Raising a lower bound a few pairs of Majorana operators at a time: 4 electrons in 4 orbitals of [H₃C···H···CH₂CH₃]⁻ with H1 1.20 Å from C2 and 1.49 Å from C6

The reacting complex [H₃C···H···CH₂CH₃]⁻, with H1 1.20 Å from C2 and 1.49 Å from C6, in a straight line. Bond lengths in Å: C2–H4 1.08. We keep 4 electrons in 4 localized RHF/6-31G* orbitals, and freeze the other 24. Filled in the mean field: 1 = σ(C2–H4), 2 = σ(H1–C2). Empty: 3 = σ*(C2–H4), 4 = σ*(C2–H1–C6).

Let a_p and b_p remove an up and a down electron from orbital p, and E_pq = a_p†a_q + b_p†b_q. Then H = Σ h_pq E_pq + ½ Σ (pq|rs) (E_pq E_rs − δ_qr E_ps) is defined by these rounded integrals, with h_pq = h_qp and (pq|rs) = (qp|rs) = (rs|pq). Any others are set to zero. That can drop small repulsion integrals, apart from their mean field, which we add to h. With that and the rounding, this H is only a model of the active space. Energies are in millihartree.
h11 = −1914, h22 = −1755, h33 = −1071, h44 = −690, h12 = −121, h13 = −176, h14 = −39, h23 = −58, h24 = −185, h34 = −1
(11|11) = 678, (11|22) = 417, (11|33) = 627, (11|44) = 351, (22|22) = 650, (22|33) = 441, (22|44) = 572, (33|33) = 630, (33|44) = 369, (44|44) = 632
(12|12) = 21, (13|13) = 152, (23|23) = 26, (24|24) = 127
(11|23) = 29, (11|24) = 82, (22|12) = 30, (22|13) = 97, (22|14) = 19, (22|24) = 21, (33|23) = 19, (33|24) = 91, (44|12) = 21, (44|13) = 77, (44|14) = 15, (44|24) = −74
(12|23) = 18, (13|24) = 34, (23|34) = 16

Number the spin orbitals so that c_p = a_p and c_(p+4) = b_p. Take the Majorana operators x_j = c_j† + c_j and w_j = c_j† − c_j, the second without its usual factor of i, to keep everything real. They all anticommute, and x_j† = x_j, w_j† = −w_j, x_j² = 1 and w_j² = −1. The occupation of spin orbital j is (1 − x_j w_j)/2. Then H is the average of this sum and its image under the exchange of up and down, j ↔ j + 4:
−2168.5 + 266.5 x1w1 + 85 x1w2 + 11 x1w3 + 12.5 x1w4 − 85 w1x2 − 11 w1x3 − 12.5 w1x4 + 87 x2w2 + 19.5 x2w3 + 46.5 x2w4 − 19.5 w2x3 − 46.5 w2x4 − 592 x3w3 + x3w4 − w3x4 − 854.5 x4w4 + 198 x1w1x2w2 + 14.5 x1w1x2w3 + 41 x1w1x2w4 − 14.5 x1w1w2x3 − 41 x1w1w2x4 + 237.5 x1w1x3w3 + 175.5 x1w1x4w4 + 169.5 x1w1x5w5 + 208.5 x1w1x6w6 + 14.5 x1w1x6w7 + 41 x1w1x6w8 − 14.5 x1w1w6x7 − 41 x1w1w6x8 + 313.5 x1w1x7w7 + 175.5 x1w1x8w8 + 39.5 x1x2w2w3 + 9.5 x1x2w2w4 − 17 x1x2w3w4 + 17 x1w2w3x4 + 10.5 x1w2x4w4 + 5.25 x1w2x5w6 − 10.5 x1w2w5x6 + 15 x1w2x6w6 + 9 x1w2x6w7 − 9 x1w2w6x7 + 10.5 x1w2x8w8 + 38.5 x1w3x4w4 + 38 x1w3x5w7 − 76 x1w3w5x7 + 48.5 x1w3x6w6 + 17 x1w3x6w8 − 17 x1w3w6x8 + 38.5 x1w3x8w8 + 9.5 x1w4x6w6 + 7.5 x1w4x8w8 − 39.5 w1x2w2x3 − 9.5 w1x2w2x4 + 17 w1x2x3w4 − 10.5 w1x2x4w4 + 5.25 w1x2w5x6 − 15 w1x2x6w6 − 9 w1x2x6w7 + 9 w1x2w6x7 − 10.5 w1x2x8w8 − 17 w1w2x3x4 − 38.5 w1x3x4w4 + 38 w1x3w5x7 − 48.5 w1x3x6w6 − 17 w1x3x6w8 + 17 w1x3w6x8 − 38.5 w1x3x8w8 − 9.5 w1x4x6w6 − 7.5 w1x4x8w8 + 207.5 x2w2x3w3 + 222.5 x2w2x4w4 + 162.5 x2w2x6w6 + 10.5 x2w4x6w6 − 10.5 w2x4x6w6 + 220.5 x2w2x7w7 + 286 x2w2x8w8 + 37.5 x2x3w3w4 + 6.5 x2w3x6w7 − 13 x2w3w6x7 + 9.5 x2w3x7w7 + 8 x2w3x7w8 − 8 x2w3w7x8 + 31.75 x2w4x6w8 − 63.5 x2w4w6x8 + 45.5 x2w4x7w7 − 37 x2w4x8w8 − 37.5 w2x3w3x4 + 6.5 w2x3w6x7 − 9.5 w2x3x7w7 − 8 w2x3x7w8 + 8 w2x3w7x8 + 31.75 w2x4w6x8 − 45.5 w2x4x7w7 + 37 w2x4x8w8 + 184.5 x3w3x4w4 + 157.5 x3w3x7w7 + 184.5 x3w3x8w8 + 158 x4w4x8w8

E₀ is the lowest energy of this finite-basis H for N↑ = 2 up and N↓ = 2 down electrons. ⟨H⟩ is linear in the moments, the expectation values of products of Majorana operators. As H is real, we can take the state to be real. Then products that are minus their own adjoint have moment zero, and so do those that change N↑ by an odd number. We also average the state over the exchange, so that images have the same moment. Minimizing ⟨H⟩ over all values of the moments that meet a chosen set of necessary conditions is a semidefinite program, and gives a lower bound (the moment or sum-of-squares hierarchy, or bootstrap).

The conditions that we impose are:
- Box bounds: every moment is within ±1.
- The square O†O has ⟨O†O⟩ ≥ 0 for every real combination O of the operators in a chosen basis, so that their moment matrix ⟨A†B⟩ is positive semidefinite. The basis can hold 1 and any product of two Majorana operators. The matrix has two blocks: mixed, for those that change N↑ by one, and same-spin, for the others. A moment enters the program when it first appears in H or in a condition, so a larger basis can bring new unknowns. So we test a candidate on the known part of its matrix, leaving out the operators whose products with it are new moments.
- Sum rules: ⟨(2N↑ − 4)P⟩ = ⟨(2N↓ − 4)P⟩ = 0 for every operator P that the basis can hold, where 2N↑ = 4 − x1w1 − x2w2 − x3w3 − x4w4 and 2N↓ = 4 − x5w5 − x6w6 − x7w7 − x8w8.

This H is small enough to diagonalize, so we do that first. To make a trial state, we take the main kets of the exact lowest state, and optimize and round their amplitudes. This trial state, which we don't normalize, gives an upper bound. Its kets give the occupations of the spin orbitals, whose creators stand in that order.
ψ = 500|11001100⟩ − 43|01100110⟩ − 33|10011001⟩ − 7|00111100⟩ − 7|10101010⟩ + 7|10010110⟩ + 7|01101001⟩ − 7|11000011⟩ − 3|10011100⟩ − 3|01101010⟩ − 3|10100110⟩ − 3|11001001⟩ + 3|00110011⟩ − |01011001⟩ − |10010101⟩
Its energy is U ≈ −4407.949, and its correlation energy, counted from its first ket, is 24. By the gap we mean U minus the lower bound, and by a gain or loss a rise or fall of the lower bound. We also use E₀ to judge our progress and decide when to stop.

We start with these operators in the basis:
Block same-spin: all but x5x6, x5w6, x5x7, x5w7, x5x8, x5w8, w5x6, w5w6, w5x7, w5w7, w5x8, w5w8, x6x7, x6w7, x6x8, x6w8, w6x7, w6w7, w6x8, w6w8, x7x8, x7w8, w7x8 and w7w8
The bound is then −4847.

At each step we look for single operators or small groups that would rule out the current minimizer, and shortlist them, mainly by cheap estimates that use ψ. We try each candidate by solving again, and keep the one that raises the bound most per operator. Those that we show or work through are picked afterwards: the winner, and a sample that favours large gains and violations. Choices are made before rounding, and ties or very near ties are broken arbitrarily. Gains, losses and computed bounds follow from the rounded gaps, so a very small gain or loss shows as zero. Moments, matrix entries, weights and other diagnostics are each rounded from unrounded values, so they can disagree in the last digits, or show as zero when small. Numbers are computed in floating point unless they are called proved. Proved bounds are rounded outwards, and the windows between them come from the printed numbers, as do percentages. By the minimizer we mean the optimal moments, taken near their analytic centre if they aren't unique.

The dual solution is a certificate: it writes ⟨H⟩ as the bound plus nonnegative terms, such as weighted squares. A term's slack is its value in ψ, so the slacks add up to the gap and show where the bound, or ψ, falls short. In a tight certificate, an operator's square can therefore have a large weight only if the operator nearly annihilates ψ. A certificate's split into squares isn't unique, so squares that we quote in different places can come from different splits. In tables, O combines the new operators, and perhaps some already in the basis, so that its square has a negative average at the minimizer.

Step 1. The gap is 439. We try 17 candidates, and show 9.
Terms with most slack, taking at most one from each block: 76(1 − ⟨x1w3w5x7⟩) has 63; 64(1 − ⟨x2w4w6x8⟩) has 55; 38(1 + ⟨x1w3x5w7⟩) has 32.
The off-diagonal moments that lower the minimizer's energy most, relative to ψ, are ⟨x1w3w5x7⟩ = 1 (0.17 in ψ; coefficient −76 in ⟨H⟩, counting every term with this moment), ⟨x2w4w6x8⟩ = 1 (0.13 in ψ; coefficient −63.5 in ⟨H⟩), ⟨x1w3x5w7⟩ = −1 (−0.17 in ψ; coefficient 38 in ⟨H⟩) and ⟨w1x3w5x7⟩ = −1 (−0.17 in ψ; coefficient 38 in ⟨H⟩).
add | O | ⟨O†O⟩ | in ψ | gain
x5w7 | x1w3 + x5w7 − 0.6 x1x3 + 0.6 x2w4 | −1.7 | 1.1 | 139
w5x7 | x1w3 − w5x7 − 0.6 x1x3 + 0.6 x2w4 | −1.7 | 1.1 | 139
w5x7, w6x8 | x1w3 + x2w4 − w5x7 − w6x8 | −4.2 | 3.2 | 246
x6w7 | x1w2 − w1x2 + x6w7 | −3.0 | 1.0 | 53
x6w8 | x1w3 + x6w8 − 0.6 x1x3 + 0.6 x2w4 | −1.7 | 1.3 | 123
w6x7 | x1w2 − w1x2 − w6x7 | −3.0 | 1.0 | 53
w6x8 | w1x3 + w6x8 − 0.6 w1w3 + 0.6 w2x4 | −1.7 | 1.3 | 123
x7w8 | x2w3 − 0.7 x2x3 + 0.7 x7w8 | −0.82 | 0.60 | 15
w1w6, x2x5, x2w5 | x2x5 + 0.7 w1w6 + 0.7 x2w5 | −0.82 | 0.61 | 10
We keep x5w7.

Step 2. The gap is 300. We try 17 candidates.
Terms with most slack: 64(1 − ⟨x2w4w6x8⟩) has 55; 38(1 + ⟨w1x3w5x7⟩) has 32.
Off the diagonal, the energy is lowered most by ⟨x2w4w6x8⟩ = 1 (0.13 in ψ; coefficient −63.5 in ⟨H⟩), ⟨w1x3w5x7⟩ = −1 (−0.17 in ψ; coefficient 38 in ⟨H⟩), ⟨x2w4x6w8⟩ = −1 (−0.13 in ψ; coefficient 31.75 in ⟨H⟩) and ⟨w2x4w6x8⟩ = −1 (−0.13 in ψ; coefficient 31.75 in ⟨H⟩).
As a check, we then solve for each operator not yet in block same-spin, with these gains: x5x6 → 0; x5w6 → 33; x5x7 → 0; x5x8 → 0; x5w8 → 0; w5x6 → 33; w5w6 → 0; w5x7 → 64; w5w7 → 0; w5x8 → 0; w5w8 → 0; x6x7 → 0; x6w7 → 53; x6x8 → 0; x6w8 → 107; w6x7 → 53; w6w7 → 0; w6x8 → 107; w6w8 → 0; x7x8 → 0; x7w8 → 16; w7x8 → 16; w7w8 → 0.
The best of these is also the best of our candidates. We keep w6x8.

Step 3. The gap is 193.2. We try 19 candidates, and show 6.
Off the diagonal, the energy is lowered most by ⟨w1x3w5x7⟩ = −1 (−0.17 in ψ; coefficient 38 in ⟨H⟩), ⟨x2w4x6w8⟩ = −1 (−0.13 in ψ; coefficient 31.75 in ⟨H⟩) and ⟨w1x3x6w8⟩ = 1 (0.02 in ψ; coefficient −17 in ⟨H⟩).
The minimizer has ⟨x1w2w5x6⟩ = 1 (0.00 in ψ; coefficient −10.5 in ⟨H⟩), ⟨w1x2w5x6⟩ = −1 (0.00 in ψ; coefficient 5.25 in ⟨H⟩) and ⟨x1w1x2w2⟩ = 0.98. For O = x1w2 − w1x2 − w5x6,
⟨O†O⟩ = 3 − 2⟨x1w1x2w2⟩ − 2⟨x1w2w5x6⟩ + 2⟨w1x2w5x6⟩ = 3.00 − 1.96 − 2.00 − 2.00 = −2.96, against 1.1 in ψ.
Adding w5x6 would bring in 6 new moments, and constrain ⟨x1w2w5x6⟩, ⟨w1x2x6w7⟩, ⟨w1x2w6x7⟩ and ⟨w1x2w5x6⟩, whose box-bound terms have slack 11 + 9 + 9 + 5 = 34. It gains 31.7.
Other candidates:
add | O | ⟨O†O⟩ | in ψ | gain
w5x7 | w5x7 + 0.6 w1x3 − 0.6 x2w4 + 0.5 x5w7 | −1.4 | 0.84 | 48.4
x6w7 | x1w2 − w1x2 + x6w7 | −3.0 | 1.0 | 51.3
x6w8 | x6w8 − 0.6 w1x3 + 0.6 x2w4 + 0.5 w6x8 | −1.4 | 0.86 | 44.0
w6x7 | x1w2 − w1x2 − w6x7 | −3.0 | 1.0 | 51.3
w1x6, w1w6, x2x5 | w1w6 + 0.7 w1x6 + 0.7 x2x5 | −0.81 | 0.60 | 9.1
We keep x6w7.

Step 4. The gap is 141.9. We try 19 candidates, and show 9.
Terms with most slack: 38(1 + ⟨w1x3w5x7⟩) has 32; 32(1 + ⟨x2w4x6w8⟩) has 28; 17(1 − ⟨w1x3x6w8⟩) has 17.
(a) The minimizer has ⟨x1w2w6x7⟩ = 1 (0.00 in ψ; coefficient −9 in ⟨H⟩), ⟨w1x2w6x7⟩ = −1 (0.00 in ψ; coefficient 9 in ⟨H⟩) and ⟨x1w1x2w2⟩ = 0.99. For O = x1w2 − w1x2 − w6x7,
⟨O†O⟩ = 3 − 2⟨x1w1x2w2⟩ − 2⟨x1w2w6x7⟩ + 2⟨w1x2w6x7⟩ = 3.00 − 1.98 − 2.00 − 2.00 = −2.98, against 1.0 in ψ.
Adding w6x7 would bring in 4 new moments, and constrain ⟨x1w2w6x7⟩, ⟨w1x2w6x7⟩, ⟨w2x3x7w8⟩, ⟨w2x3w7x8⟩ and ⟨w2x3w6x7⟩, whose box-bound terms have slack 9 + 9 + 8 + 8 + 6 = 40. It gains 38.3.
(b) The minimizer has ⟨w1x3x6w8⟩ = 1 (0.02 in ψ; coefficient −17 in ⟨H⟩), ⟨w1x3w5x7⟩ = −1 (−0.17 in ψ; coefficient 38 in ⟨H⟩), ⟨x1w1x3w3⟩ = −1.00, ⟨x1w3w5x7⟩ = 0.15, ⟨x1w3x6w8⟩ = −0.01 and ⟨w1x2x3w4⟩ = −0.03. For O = w5x7 + 0.6 w1x3 − 0.6 x2w4 + 0.5 x5w7,
⟨O†O⟩ = 1.97 + 1.2⟨w1x3w5x7⟩ − 1.2⟨w1x3x6w8⟩ + ⟨x1w1x3w3⟩ + 0.72⟨w1x2x3w4⟩ + 0.6⟨x1w3w5x7⟩ − 0.6⟨x1w3x6w8⟩ = 1.97 (diagonal) − 3.33 (cross terms) = −1.36, against 0.84 in ψ.
Adding w5x7 would bring in 7 new moments, and constrain ⟨w1x3w5x7⟩ and ⟨w1x3x6w8⟩, whose box-bound terms have slack 32 + 17 = 49. It gains 48.3.
Gains from other candidates: x5w6, w5x6 and w6x7 → 60.4; w5x6 → 23.5; x6w8 → 43.8; x7w8 → 7.4; x7w8 and w7x8 → 16.1; x1x6, x1w6 and w2w5 → 9.0; w1x6, w1w6 and x2x5 → 9.0.
We keep w5x7.

Step 5. The gap is 93.6. We try 19 candidates, and show 8.
Terms with most slack: 32(1 + ⟨x2w4x6w8⟩) has 28; 11(1 − ⟨x1w2w5x6⟩) has 11; 9.0(1 − ⟨x1w2w6x7⟩) has 9.
Off the diagonal, the energy is lowered most by ⟨x2w4x6w8⟩ = −1 (−0.13 in ψ; coefficient 31.75 in ⟨H⟩), ⟨x1w2w5x6⟩ = 1 (0.00 in ψ; coefficient −10.5 in ⟨H⟩), ⟨x1w2w6x7⟩ = 1 (0.00 in ψ; coefficient −9 in ⟨H⟩) and ⟨w1x2w6x7⟩ = −1 (0.00 in ψ; coefficient 9 in ⟨H⟩).
The minimizer has ⟨x1w2w5x6⟩ = 1 (0.00 in ψ; coefficient −10.5 in ⟨H⟩), ⟨x1w2x5w6⟩ = −1 (0.00 in ψ; coefficient 5.25 in ⟨H⟩), ⟨w1x2w5x6⟩ = −1 (0.00 in ψ; coefficient 5.25 in ⟨H⟩) and ⟨x1w1x2w2⟩ = 0.98. For O = x1w2 − w1x2 + x5w6 − w5x6,
⟨O†O⟩ = 4 − 4⟨x1w1x2w2⟩ + 2⟨x1w2x5w6⟩ − 4⟨x1w2w5x6⟩ + 2⟨w1x2w5x6⟩ = 4.00 − 3.92 − 2.00 − 4.00 − 2.00 = −7.92, against 0.12 in ψ.
Adding x5w6 and w5x6 would bring in 10 new moments, and constrain ⟨x1w2w5x6⟩, ⟨x1w2w6x7⟩, ⟨w1x2w6x7⟩, ⟨x1w2x5w6⟩ and ⟨w1x2w5x6⟩, whose box-bound terms have slack 11 + 9 + 9 + 5 + 5 = 39. They gain 39.1, and separately they gain 23.3 and 23.3.
Other candidates:
add | O | ⟨O†O⟩ | in ψ | gain
x5w6 | x1w2 − w1x2 + x5w6 | −3.0 | 1.1 | 23.3
x5w6, w5x6, w6x7 | x1w2 − w1x2 + 0.9 x5w6 − 0.9 w5x6 − 0.6 w6x7 | −9.2 | 0.47 | 60.2
w5x6 | x1w2 − w1x2 − w5x6 | −3.0 | 1.1 | 23.3
w6x7 | x1w2 − w1x2 − w6x7 | −3.0 | 1.0 | 38.2
x7w8 | w2x3 + 0.7 x2x3 − 0.7 x7w8 | −0.81 | 0.59 | 7.3
w7x8 | w2x3 + 0.7 x2x3 + 0.7 w7x8 | −0.81 | 0.59 | 7.4
x1x6, x1w6, w2w5 | x1x6 + 0.7 x1w6 + 0.7 w2w5 | −0.81 | 0.60 | 9.0
We keep w6x7.

Step 6. The gap is 55.4. We try 20 candidates, and show 8.
Terms with most slack: 32(1 + ⟨x2w4x6w8⟩) has 28; 11(1 − ⟨x1w2w5x6⟩) has 11.
(a) The minimizer has ⟨x1w2x5w6⟩ = −1 (0.00 in ψ; coefficient 5.25 in ⟨H⟩), ⟨x1w2w5x6⟩ = 1 (0.00 in ψ; coefficient −10.5 in ⟨H⟩) and ⟨x1w1x2w2⟩ = 0.97. For O = x1w2 − w1x2 + x5w6,
⟨O†O⟩ = 3 − 2⟨x1w1x2w2⟩ + 2⟨x1w2x5w6⟩ − 2⟨x1w2w5x6⟩ = 3.00 − 1.94 − 2.00 − 2.00 = −2.94, against 1.1 in ψ.
Adding x5w6 would bring in 5 new moments, and constrain ⟨x1w2w5x6⟩ and ⟨x1w2x5w6⟩, whose box-bound terms have slack 11 + 5 = 16. It gains 14.9.
(b) The minimizer has ⟨x2w4x6w8⟩ = −1 (−0.13 in ψ; coefficient 31.75 in ⟨H⟩) and ⟨x4w4⟩ = 0.99. For O = x2w4 − 0.7 x2x4 + 0.7 x6w8,
⟨O†O⟩ = 1.98 − 1.4⟨x4w4⟩ + 1.4⟨x2w4x6w8⟩ = 1.98 − 1.39 − 1.40 = −0.81, against 0.41 in ψ.
Adding x6w8 would bring in 6 new moments, and constrain ⟨x2w4x6w8⟩, whose box-bound term has slack 28. It gains 26.7.
Gains from other candidates: x5w6 and w5x6 → 22.0; w6w7 → 1.7; x2x6, x4w8 and w4w8 → 26.4; x2x6, w4x8 and w4w8 → 26.4; x2x8, x2w8 and w4x6 → 26.4; x2w8, x4x6 and w4x6 → 26.4.
We keep x6w8.

Step 7. The gap is 28.65. We try 21 candidates, and show 7.
Terms with most slack: 11(1 − ⟨x1w2w5x6⟩) has 11; 5.3(1 + ⟨x1w2x5w6⟩) has 5.
(a) The minimizer has ⟨x1w2x5w6⟩ = −1 (0.00 in ψ; coefficient 5.25 in ⟨H⟩), ⟨x1w2w5x6⟩ = 1 (0.00 in ψ; coefficient −10.5 in ⟨H⟩) and ⟨x1w1x2w2⟩ = 0.96. For O = x1w2 − w1x2 + x5w6,
⟨O†O⟩ = 3 − 2⟨x1w1x2w2⟩ + 2⟨x1w2x5w6⟩ − 2⟨x1w2w5x6⟩ = 3.00 − 1.92 − 2.00 − 2.00 = −2.92, against 1.1 in ψ.
Adding x5w6 would bring in 4 new moments, and constrain ⟨x1w2w5x6⟩ and ⟨x1w2x5w6⟩, whose box-bound terms have slack 10.5 + 5.3 = 15.8. It gains 14.82.
(b) The minimizer has ⟨w1x2w5x6⟩ = −1 (0.00 in ψ; coefficient 5.25 in ⟨H⟩). For O = x1w2 − w1x2 − w5x6,
⟨O†O⟩ = 3 − 2⟨x1w1x2w2⟩ − 2⟨x1w2w5x6⟩ + 2⟨w1x2w5x6⟩ = 3.00 − 1.92 − 2.00 − 2.00 = −2.92, against 1.1 in ψ.
Adding w5x6 would bring in 4 new moments, and constrain ⟨x1w2w5x6⟩ and ⟨w1x2w5x6⟩, whose box-bound terms have slack 10.5 + 5.3 = 15.8. It gains 14.82.
Gains from other candidates: x5w6 and w5x6 → 22.17; w6w7 → 1.77; x1w5, x2x6 and w2x6 → 8.52; x1x6, x1w6 and w2w5 → 8.52; w1x5, x2x6 and x2w6 → 8.52.
We keep x5w6.

Step 8. The gap is 13.83. We try 18 candidates, and show 5.
Terms with most slack: 5.3(1 + ⟨w1x2w5x6⟩) has 5.3; the square of w1x2 − 0.79 x3w4 + 0.79 w3x4 − 0.74 w2w3 + … with weight 35 has 3.3.
(a) The minimizer has ⟨w1x2w5x6⟩ = −1 (0.00 in ψ; coefficient 5.25 in ⟨H⟩), ⟨x1w1x2w2⟩ = 0.97 and ⟨x1w2w5x6⟩ = 0.12. For O = w1x2 − 0.7 x1w2 + 0.7 w5x6,
⟨O†O⟩ = 1.98 − 1.4⟨x1w1x2w2⟩ + 1.4⟨w1x2w5x6⟩ − 0.98⟨x1w2w5x6⟩ = 1.98 − 1.36 − 1.40 − 0.12 = −0.90, against 0.62 in ψ.
Adding w5x6 would bring in 4 new moments. It gains 7.35.
(b) The minimizer has ⟨x2w2⟩ = −0.98. For O = w1x6 + 0.7 w1w6 + 0.7 x2w5,
⟨O†O⟩ = 1.98 + 1.4⟨x2w2⟩ + 1.4⟨w1x2w5x6⟩ = 1.98 − 1.37 − 1.40 = −0.79, against 0.60 in ψ.
Adding w1x6, w1w6 and x2w5 gains 4.26.
Gains from other candidates: x5x6 → 1.13; w6w7 → 1.46; w1w5, x2x6 and w2x6 → 4.26.
We keep w5x6. To see why w5x6 and x5w6 go together, note that w5x6|11001100⟩ = x5w6|11001100⟩. So this ket of ψ is annihilated by w5x6 − x5w6. Its square averages to 0.049 in ψ, against 1.0 for w5x6 alone. The new certificate has w5x6 in the square of x1w1 + x3w3 − 0.46 x5w6 + 0.46 w5x6 + …, with weight 15.

If a square averages to −v at the minimizer, forcing it up to zero should raise the bound by about kv²/2, where k is its stiffness. A new operator often gains more than that, since it allows other squares too. One extra solve gives the stiffness of every square: 1/k = gᵀ(∇²Φ)⁻¹g, where g is the gradient of that average with respect to the independent moments, and Φ = −μ Σ log det is the interior-point solver's barrier, summed over the blocks and scalar inequalities, at the central path's point with μ = gap/200. These estimates can be a poor guide, so we leave them out at steps where box bounds account for much of the gap, and out of a step's table, or its set of worked examples, if that has an estimate far above the gap.

Step 9. The gap is 6.48. We try 19 candidates, and show 6.
Terms with most slack: the square of x3w4 − w3x4 + 0.79 x2w3 − 0.79 w2x3 + … with weight 28 has 2.8.
Off the diagonal, the energy is lowered most by ⟨x2w4w6x8⟩ = 0.17 (0.13 in ψ; coefficient −63.5 in ⟨H⟩), ⟨x1w3w5x7⟩ = 0.196 (0.170 in ψ; coefficient −76 in ⟨H⟩) and ⟨x2w4x6w8⟩ = −0.17 (−0.13 in ψ; coefficient 31.75 in ⟨H⟩).
add | lowest eigenvector of the enlarged matrix | eigenvalue −v | eigenvector's square in ψ | k | kv²/2 | gain
w5w7 | 0.6 w5w7 + 0.4 x3w4 − 0.4 w3x4 + 0.3 x5w7 + … | −0.0051 | 0.020 | 1800 | 0.02 | 0.04
x6x7 | 0.6 x6x7 − 0.5 x3w4 + 0.5 w3x4 + 0.3 w6x7 + … | −0.10 | 0.020 | 210 | 1.1 | 0.57
w6w7 | 0.6 w6w7 + 0.5 x3w4 − 0.5 w3x4 + 0.3 x6w7 + … | −0.10 | 0.020 | 210 | 1.1 | 0.57
x7w8 | 0.5 x2w3 − 0.5 w2x3 − 0.5 x2x3 + 0.09 x7w8 + … | −0.0077 | 0.013 | 3100 | 0.09 | 0.11
x7w8, w7x8 | 0.5 x7w8 − 0.5 w7x8 + 0.4 x2w3 − 0.4 w2x3 + … | −0.13 | 0.013 | 130 | 1.1 | 0.61
w7x8 | 0.5 x2w3 − 0.5 w2x3 − 0.5 x2x3 − 0.09 w7x8 + … | −0.0077 | 0.013 | 3100 | 0.09 | 0.11
We keep x6x7. Note that x6x7|11001100⟩ = −w6x7|11001100⟩. So this ket of ψ is annihilated by x6x7 + w6x7. Its square averages to 0.020 in ψ, against 1.0 for x6x7 alone. The new certificate has x6x7 in the square of x3w3 + 0.92 x1w1 + 0.36 x6x7 + 0.35 + …, with weight 42.

Step 10. The gap is 5.91. We try 28 candidates, and show 4.
Gains from some candidates: w5w7 → 0.00; w5x8 → 0.01; w6w7 → 0.02; x7w8 and w7x8 → 0.04.
A larger group can help where its members can't. So when progress is slow, we may also add many of a block's operators at once, and repeatedly drop those that the certificate needs least. Of the groups along the way that are small enough for one step (never over 14) and keep over 15% of the gain that the pruning starts with, we take the one that gains most per operator. Blocks that lack fewer than four operators are left out. A dash means that the operators added gain too little to be worth pruning, or that pruning left no such group. In block mixed the pruning starts from only 40 of the missing operators.
block | missing operators | gain from all | group left by pruning | its gain | per operator
same-spin | 15 | 0.04 | – | – | –
mixed | 64 | 4.90 | w1w5, x2w6, x3x7, x3w7 | 1.57 | 0.39
We keep w1w5, x2w6, x3x7 and x3w7.

Step 11. The gap is 4.34. We try 31 candidates, and show 8.
Terms with most slack: the square of x2x4 − x2w4 + 0.99 w2x4 − 1.1 + … with weight 41 has 1.4; the square of x3x7 − 0.98 x3w7 + 0.19 w1w5 − 0.07 x2w6 with weight 157 has 0.6.
Off the diagonal, the energy is lowered most by ⟨x2w4w6x8⟩ = 0.158 (0.130 in ψ; coefficient −63.5 in ⟨H⟩), ⟨x1w3w5x7⟩ = 0.190 (0.170 in ψ; coefficient −76 in ⟨H⟩) and ⟨x2w4x6w8⟩ = −0.158 (−0.130 in ψ; coefficient 31.75 in ⟨H⟩).
add | eigenvector | −v | in ψ | k | kv²/2 | gain
x5x6 | 0.4 x5x6 + 0.3 x5w5 − 0.3 x6w6 + 0.3 x5w6 + … | −0.0014 | 0.013 | 59 | <0.01 | 0.00
x5x7 | 0.6 x5x7 + 0.4 w5x7 − 0.4 x6x7 + 0.3 x3w4 + … | −0.0012 | 0.0070 | 3100 | <0.01 | 0.00
x5x7, x5x8, w5w8 | 0.5 x6x7 − 0.4 x5x7 − 0.3 x3w4 + 0.3 w3x4 + … | −0.0022 | 0.0092 | 4500 | 0.01 | 0.02
w6w7 | 0.5 x6w7 + 0.4 w6w7 − 0.4 x6x7 − 0.4 w6x7 + … | −0.0072 | 0.0083 | 5100 | 0.13 | 0.14
x1w5, w1x5 | 0.8 w1w5 + 0.4 x1w5 + 0.4 w1x5 + 0.1 x3x7 | −0.023 | 0.0012 | 13000 | 3.4 | 0.87
x2x6 | 0.6 x3x7 − 0.6 x3w7 + 0.4 x2x6 + 0.4 x2w6 + … | −0.0079 | 0.0061 | 430 | 0.01 | 0.00
w3x7 | 0.8 x3x7 − 0.4 w3x7 − 0.4 x3w7 + 0.1 w1w5 + … | −0.026 | 0.0025 | 9600 | 3.2 | 0.99
w3x7, w3w7 | 0.5 w3x7 + 0.5 x3w7 − 0.5 x3x7 − 0.5 w3w7 + … | −0.044 | 0.031 | 2100 | 2.0 | 0.99
We keep w3x7. The new certificate has w3x7 in the square of x3x7 − 0.74 x3w7 − 0.25 w3x7 − 0.07 x2w6 + …, with weight 154, and its cross terms with w3x7 supply −5.0 of the coefficient −13 of ⟨x2w3w6x7⟩ in ⟨H⟩.

Step 12. The gap is 3.35. We try 31 candidates, and show 7.
add | eigenvector | −v | in ψ | k | kv²/2 | gain
w6w7 | 0.5 x6w7 + 0.4 w6w7 − 0.4 x6x7 − 0.4 w6x7 + … | −0.0073 | 0.0079 | 9500 | 0.25 | 0.16
x7w8, w7x8 | 0.5 x2w3 + 0.4 w2w3 − 0.4 x2x3 − 0.4 w2x3 + … | −0.0080 | 0.0068 | 7300 | 0.23 | 0.20
x2x6 | 0.7 x3x7 + 0.4 x2x6 + 0.4 x2w6 − 0.4 w3x7 + … | −0.011 | 0.0062 | 380 | 0.02 | 0.01
x2x6, w2x6 | 0.6 x2x6 + 0.5 x3x7 + 0.3 x2w6 + 0.3 w2x6 + … | −0.018 | 0.010 | 210 | 0.03 | 0.12
x2x6, w2x6, w2w6 | 0.5 w2w6 + 0.5 x2x6 + 0.5 x2w6 + 0.5 w2x6 + … | −0.033 | 0.019 | 2400 | 1.3 | 0.69
x2x6, w2x6, w4w8 | 0.8 x2x6 + 0.4 x2w6 + 0.4 w2x6 + 0.1 w4w8 + … | −0.018 | 0.0023 | 15000 | 2.4 | 1.45
x2x6, w2w6, w4x8 | 0.8 x2w6 + 0.4 w2w6 + 0.4 x2x6 + 0.1 w4x8 + … | −0.019 | 0.0030 | 12000 | 2.2 | 1.53
We keep x2x6, w2w6 and w4x8. Note that x2x6|11001100⟩ = −x2w6|11001100⟩. So this ket of ψ is annihilated by x2x6 + x2w6. Its square averages to 0.020 in ψ, against 1.0 for x2x6 alone. The new certificate has x2x6 in the square of x2w6 + 0.51 x2x6 + 0.48 w2w6 + 0.14 w4x8 + …, with weight 131.

Step 13. The gap is 1.816. We try 30 candidates, and show 7.
Terms with most slack: the square of x6x7 + 0.56 w3x4 − 0.56 x3w4 − 0.55 x6w7 + … with weight 11 has 0.47; the square of x2w6 + 0.51 x2x6 + 0.48 w2w6 + 0.14 w4x8 + … with weight 131 has 0.33.
Off the diagonal, the energy is lowered most by ⟨x1w3w5x7⟩ = 0.178 (0.170 in ψ; coefficient −76 in ⟨H⟩), ⟨x2w3w6x7⟩ = 0.06 (0.03 in ψ; coefficient −13 in ⟨H⟩) and ⟨x2w4w6x8⟩ = 0.138 (0.130 in ψ; coefficient −63.5 in ⟨H⟩).
add | eigenvector | −v | in ψ | k | kv²/2 | gain
x5x8, w5w7, w5w8 | 0.6 x6x7 − 0.3 x3w4 + 0.3 w3x4 + 0.3 w6x7 + … | −0.0020 | 0.0093 | 9700 | 0.019 | 0.046
w6w7 | 0.5 x6w7 + 0.4 w6w7 − 0.4 x6x7 − 0.4 w6x7 + … | −0.0069 | 0.0080 | 8800 | 0.21 | 0.155
x1x5 | 0.6 x2w6 + 0.6 w2w6 − 0.3 x1x5 + 0.3 w1w5 + … | −0.0022 | 0.0016 | 140 | <0.001 | 0.000
x1w5, w2x6 | 0.6 x1w5 + 0.5 w1w5 + 0.5 w2x6 + 0.4 w2w6 + … | −0.016 | 0.0055 | 130 | 0.017 | 0.096
w1x5 | 0.6 w1x5 + 0.5 w1w5 + 0.5 x2w6 + 0.4 w2w6 + … | −0.016 | 0.0055 | 130 | 0.017 | 0.095
x2x8, x2w8, w3w7 | 0.5 w3w7 − 0.4 x3x7 − 0.4 w3x7 − 0.3 x2w8 + … | −0.0078 | 0.0038 | 3100 | 0.094 | 0.092
x4x8 | 0.5 x4x8 − 0.5 w4x8 + 0.5 x3w7 − 0.5 w3x7 + … | −0.0019 | 0.0014 | 80 | <0.001 | 0.000
We keep w6w7. Note that w6w7|11001100⟩ = −x6w7|11001100⟩. So this ket of ψ is annihilated by w6w7 + x6w7. Its square averages to 0.020 in ψ, against 1.0 for w6w7 alone. The new certificate has w6w7 in the square of w6x7 + x6x7 − 0.99 x6w7 − 0.95 w6w7 + …, with weight 5.7.

Step 14. The gap is 1.661. We try 32 candidates, and show 4.
Gains from some candidates: w5w8 → 0.023; x1x5, x1w5 and w2x6 → 0.219; x1x6 and w2w5 → 0.016; w3w7 → 0.039.
We again add many operators at once and prune them. In block mixed the pruning starts from only 40 of the missing operators.
block | missing operators | gain from all | group left by pruning | its gain | per operator
same-spin | 14 | 0.040 | – | – | –
mixed | 56 | 0.659 | x1x5, w1x5 | 0.216 | 0.108
We keep x1x5 and w1x5.

Steps 15 to 20, showing only what we keep:
step | gap | add | O | ⟨O†O⟩ | in ψ | gain
15 | 1.445 | x5x7 | x1w3 − w5x7 + 0.84 w1w3 − 0.84 x5x7 + 0.07 x2w4 − 0.07 w6x8 | −0.0044 | 0.00087 | 0.168
16 | 1.277 | w3w7 | x2x6 + x2w6 − 0.9 x3x7 + 0.9 w3w7 + 0.14 w4x8 | −0.017 | 0.0055 | 0.068
17 | 1.209 | x2x5 | x3x7 − 0.88 x3w7 + 0.77 x1x5 + 0.6 w1x5 + 0.05 w2w6 − 0.014 x2x5 | −0.00017 | 0.0010 | 0.021
18 | 1.188 | x5x8 | (no short one found with round coefficients and a sizeable violation) | – | – | 0.018
19 | 1.170 | w2x5 | x2w6 + w2w6 + 0.31 x2x5 + 0.31 w2x5 + 0.14 w4x8 + 0.05 x3x7 | −0.00037 | 0.0043 | 0.024
20 | 1.146 | x1x6, w1w6 | (no short one found with round coefficients and a sizeable violation) | – | – | 0.066

At step 17 we also tried adding many operators at once and pruning them, but got no better small group. With 27 operators added, the bound is −4409.029 and the gap is 1.080. We stop here to keep the program small.

Gains from completing one block: same-spin → 0.015; mixed → 0.383.
Putting every allowed operator into the basis would leave a gap of 0.446.

A cheaper search takes the candidate with the highest score per operator at each step, without trying the others. Let −v be the lowest eigenvalue that the candidate's block would have at the minimizer, and s the average in ψ of that eigenvector's square. From the same start, each score picks up to 13 operators, and stops sooner if it finds no candidate that fits. These are its picks, and the gap after each:
By the violation v: x6w7 → 386; w6x7 → 347; x5w7 → 207.6; w5x7 → 143.2; x5w6 and w5x6 → 121.7; x6w8 → 33.4; w6x8 → 6.48; x6x7 → 5.91; w6w7 → 5.89; x5x8 → 5.87; x5w8 → 5.87; x5x7 → 5.87.
By the relative violation v/(v + s): x6w7 → 386; w6x7 → 347; x5w7 → 207.6; w5x7 → 143.2; x6x7 → 142.4; w6x8 → 53.7; x5x7 → 53.7; x6w8 → 26.88; w5x6 → 12.37; x5w6 → 5.91; w6w7 → 5.89; w5w8 → 5.87; w5x8 → 5.87.
By their product v²/(v + s): x6w7 → 386; w6x7 → 347; x5w6 and w5x6 → 325; x5w7 → 185.9; w5x7 → 121.7; x6w8 → 33.4; w6x8 → 6.48; x6x7 → 5.91; w6w7 → 5.89; x5x8 → 5.87; x5w8 → 5.87; x5x6 → 5.87.
The search above, which also added many operators at once and pruned them, left 4.34 after 13 operators.

The sum-of-squares certificate for the conditions that we chose, rounded to rational numbers and verified in exact arithmetic, proves E₀ ≥ −4409.029. These are some of its main squares:
weight | operator | slack
132 | x2w4 − 0.99 x2x4 + 0.44 x1w1 + 0.43 x3w3 + … | 0.12
117 | w2w4 − 0.99 w2x4 + 0.34 x1w1 + 0.32 x3w3 + … | 0.06
112 | x2w6 + 0.5 w2w6 + 0.49 x2x6 + 0.14 w4x8 + … | 0.21
95 | x1w3 + 0.89 w1w3 − 0.78 x5x7 − 0.74 w5x7 + … | 0.06
80 | w1x5 + 0.79 w3x7 + 0.55 x1x5 − 0.53 x3w7 + … | 0.02
66 | x3x7 − 0.58 x3w7 − 0.56 w3x7 + 0.44 x1x5 + … | 0.06
Note that x2w4|11001100⟩ = x2x4|11001100⟩. So this ket of ψ is annihilated by x2w4 − x2x4. Its square averages to 0.019 in ψ, against 1.0 for x2w4 alone.

With the trial state, we have proved −4409.029 ≤ E₀ ≤ −4407.949, a window of 1.080, or 4.5% of ψ's correlation energy. Our earlier diagonalization gave E₀ ≈ −4407.981, so the lower bound is off by 1.048 and the upper by 0.032.